The hyperfine ground state of an organic triplet with 11 nuclei

A spin 1, S₁, has H = Σ A S₁·I (model values, MHz) with 4 × ¹⁴N (I = 1, A = 50), 1 × ¹H (I = 1/2, A = 24), 4 × ¹H (I = 1/2, A = 15) and 2 × ¹H (I = 1/2, A = 2). Bound the lowest energy E₀.

Bounds are rounded outwards (lower ones down, upper ones up), term by term in the sums for δ. Errors come from the printed bounds.

E₀ is at least the sum of the minima of H's parts, and for spins a ≤ b a dot product lies between −a(b+1) and ab. Nucleus by nucleus, E₀ ≥ −4×50×1×(1 + 1) − 24×(1/2)×(1 + 1) − 4×15×(1/2)×(1 + 1) − 2×2×(1/2)×(1 + 1) = −488.

Call the groups' total spins S₂ to S₅. A star of bonds has no sign problem, so by Perron–Frobenius the ground state has each at its largest size, K = 4×1 = 4 for S₂, 1/2 for S₃, 4×1/2 = 2 for S₄ and 2×1/2 = 1 for S₅. Lieb–Mattis gives its total spin, S = |4 + 1/2 + 2 + 1 − 1| = 13/2. The collinear state gives E₀ ≤ −1×(50×4 + 24×1/2 + 15×2 + 2×1) = −244, and group by group E₀ ≥ −50×1×(4 + 1) − 24×(1/2)×(1 + 1) − 15×1×(2 + 1) − 2×1×(1 + 1) = −323.

Slice the couplings into nested layers, each with one coupling to a sum of spins S(…):
  26 S₁·S₂ ≥ −26×1×(4 + 1) = −130
  9 S₁·S(2,3) ≥ −9×1×(9/2 + 1) = −49.5
  13 S₁·S(2,3,4) ≥ −13×1×(13/2 + 1) = −97.5
  2 S₁·S(2,3,4,5) ≥ −2×1×(15/2 + 1) = −17
So E₀ ≥ −294.

Split S₁ into 2 spins 1/2, and minimize each alone. For spin 1/2 and A > 0 the ground state has every group up and the central spin down, mixed with single flip-flops. Its energy is −ΣAK/2 − δ, where the secular equation reads δ = Σ A²K/(2ΣAK + 2δ − A). Here 2ΣAK = 488 and A²K = 50²×4 = 10000, 24²×1/2 = 288, 15²×2 = 450, 2²×1 = 4. The right side falls with δ, so upper and lower bounds alternate, starting from half the largest A:
  δ ≤ 25 gives δ ≥ 10000/488 + 288/514 + 450/523 + 4/536 ≥ 20.49 + 0.56 + 0.86 + 0.007 = 21.917
  δ ≥ 21.917 gives δ ≤ 10000/481.834 + 288/507.834 + 450/516.834 + 4/529.834 ≤ 20.76 + 0.57 + 0.88 + 0.008 = 22.218
  δ ≤ 22.218 gives δ ≥ 10000/482.436 + 288/508.436 + 450/517.436 + 4/530.436 ≥ 20.728 + 0.566 + 0.869 + 0.007 = 22.17
  δ ≥ 22.17 gives δ ≤ 10000/482.34 + 288/508.34 + 450/517.34 + 4/530.34 ≤ 20.733 + 0.567 + 0.87 + 0.008 = 22.178
So E₀ ≥ −2×(488/4 + 22.178) = −288.356.

From above, couple spins of sizes a and b to c (a ⊗ b → c), step by step. In a coupled state Sᵢ acts as gᵢS(X) (projection theorem), with g = 1 at first. Joining X to Y adds the energy G times the product S(X)·S(Y), where G = Σ A gᵢgⱼ over the bonds between them:
  Align S(2,3) to 9/2: g = 1/9 for spin 1/2 and 8/9 for spin 4.
  Align S(4,5) to 3: g = 1/3 for spin 1 and 2/3 for spin 2.
  S₁ with S(2,3), 1 ⊗ 9/2 → 7/2: product (15.75 − 2 − 24.75)/2 = −5.5, G = 50×(8/9) + 24×(1/9) = 424/9, energy −2332/9; g scales by (2 − 5.5)/15.75 = −2/9 and 11/9.
  S(1,2,3) with S(4,5), 7/2 ⊗ 3 → 13/2: product (48.75 − 15.75 − 12)/2 = 10.5, G = 15×(−2/9)×(2/3) + 2×(−2/9)×(1/3) = −64/27, energy −224/9.
So E₀ ≤ −2332/9 − 224/9 = −284, with S = 13/2.

Diagonalizing 14 states certifies −288.00 ≤ E₀ ≤ −287.99 MHz. Measured from the upper end, and relative to the 43.99 that it gains below the collinear state, the errors are 455% for nuclei, 80% for groups, 14% for layers, 0.83% for δ and 9.1% for the coupled state. At total Sᶻ = 13/2, ⟨Sᶻ⟩ ≈ −0.819 for S₁, 3.832 for S₂, 0.495 for S₃, 1.992 for S₄ and 1.000 for S₅.